Exactly solvable pieces for the spin-1/2 Heisenberg model on the bond-decorated fluorite net, J = (1, 1)

Spins 1/2 sit on the infinite fluorite net with an extra site on every bond. Its 3D cell has eleven sites (A, B1, B2, C1 to C8), and C7(0,0,−1) is C7 shifted by (0,0,−1) cells. Each cell's 16 bonds form two symmetry classes:
class 1, J₁ = 1: A–C1, A–C2, A–C3, A–C4, A–C5, A–C6, A–C7(0,0,−1), A–C8 (making eight-arm stars)
class 2, J₂ = 1: B1–C2, B1–C4(0,−1,0), B1–C7, B1–C8(−1,0,0), B2–C1(0,0,−1), B2–C3, B2–C5(1,0,0), B2–C6(0,1,0) (making four-arm stars)
H = Σ J Sᵢ·Sⱼ counts each bond once, with ħ = 1. Bound the ground-state energy per site, e.

Decimal bounds are rounded outwards (lower ones down, upper ones up). Gaps and percentages come from the printed numbers.

Let cₖ be the mean of ⟨S·S⟩ over class k. The classes have 8/11 and 8/11 bonds per site, so e = (8/11)c₁ + (8/11)c₂. An operator inequality on a small piece, averaged over its symmetry copies, constrains c₁ and c₂ in any state. Minimizing e under such constraints gives a lower bound. A piece's sites are numbered as listed, and a sum of spins shares its letter with its quantum number.

Single bonds allow −3/4 ≤ c₁, c₂ ≤ 1/4, so e ≥ −12/11, with the optimum c = (−3/4, −3/4).

Stars.
(a) On the four-arm star {B1, C2, C7, C4(0,−1,0), C8(−1,0,0)}, K = S₂+S₃+S₄+S₅ and T = S₁+K give S₁·K = (1/2)T(T+1) − (1/2)K(K+1) − 3/8, with minimum −3/2 at (K, T) = (2, 3/2) (next −1 at (1, 1/2), then 0 at (0, 1/2)). Its four bonds of class 2 give 4c₂ ≥ −3/2, which the last optimum's −3 violates.
(b) On the eight-arm star {A, C1, C2, C3, C4, C5, C6, C8, C7(0,0,−1)}, K = S₂+…+S₉ and T = S₁+K give S₁·K = (1/2)T(T+1) − (1/2)K(K+1) − 3/8, with minimum −5/2 at (K, T) = (4, 7/2) (next −2 at (3, 5/2), then −3/2 at (2, 3/2)). Its eight bonds of class 1 give 8c₁ ≥ −5/2, which the last optimum's −6 violates.
By (a) and (b), e = (2/11)(4c₂) + (1/11)(8c₁) ≥ −3/11 − 5/22 = −1/2, now at c = (−5/16, −3/8).

Trial states give upper bounds.
Put C1, C2, C3, C4, C5, C6, C7 and C8 down and A, B1 and B2 up in every cell. Then 8 of 8 and 8 of 8 bonds are antiparallel, so c = (−1/4, −1/4) and e ≤ −4/11 < −0.3636.
On each antiparallel bond, with i up and j down, now apply exp(−2iθ SˣᵢSʸⱼ), and write s = sin θ, u = cos θ. These gates commute, and a partner of spin S shortens a site's mean spin by u^(2S). Summing 2S over a site's partners gives m = 8 (A), 4 (B1, B2) and 2 (C1, C2, C3, C4, C5, C6, C7, C8). With g = uᵐ⁻¹, a gated bond's ⟨S·S⟩ is multiplied by gᵢgⱼ + s(gᵢ + gⱼ):
  c₁ = −(1/4)u⁸ − (1/4)su − (1/4)su⁷
  c₂ = −(1/4)u⁴ − (1/4)su − (1/4)su³
At s = 0.28, c ≈ (−0.3001, −0.3415) and e ≤ −0.4666.

Each row keeps the pieces above it, except in the last column. Gaps run from the exact fractions above to the −0.4666 of the gated state, relative to its magnitude.
pieces added | inequalities kept for these pieces (the strongest for each left side) | e ≥ | gap | e ≥ from these and single bonds
single bonds | 4 | −1.0910 | 134% | −1.0910
stars | 3 | −0.5000 | 7.2% | −0.5000
Of the inequalities kept in all rows together, one isn't printed above, as no bound in the table needs it.

So −0.5000 ≤ e ≤ −0.4666. The gated state leaves slack 0.1340 in (a) and 0.0992 in (b). Multiplied by 2/11 and 1/11, that is 73% and 27% of the gap of 0.0334. With e ≤ −0.4666, the inequalities above force −0.313 ≤ c₁ ≤ −0.266; −0.375 ≤ c₂ ≤ −0.329. Separable pairs have c₁ ≥ −1/4 and c₂ ≥ −1/4, so there are entangled bonds in classes 1 and 2.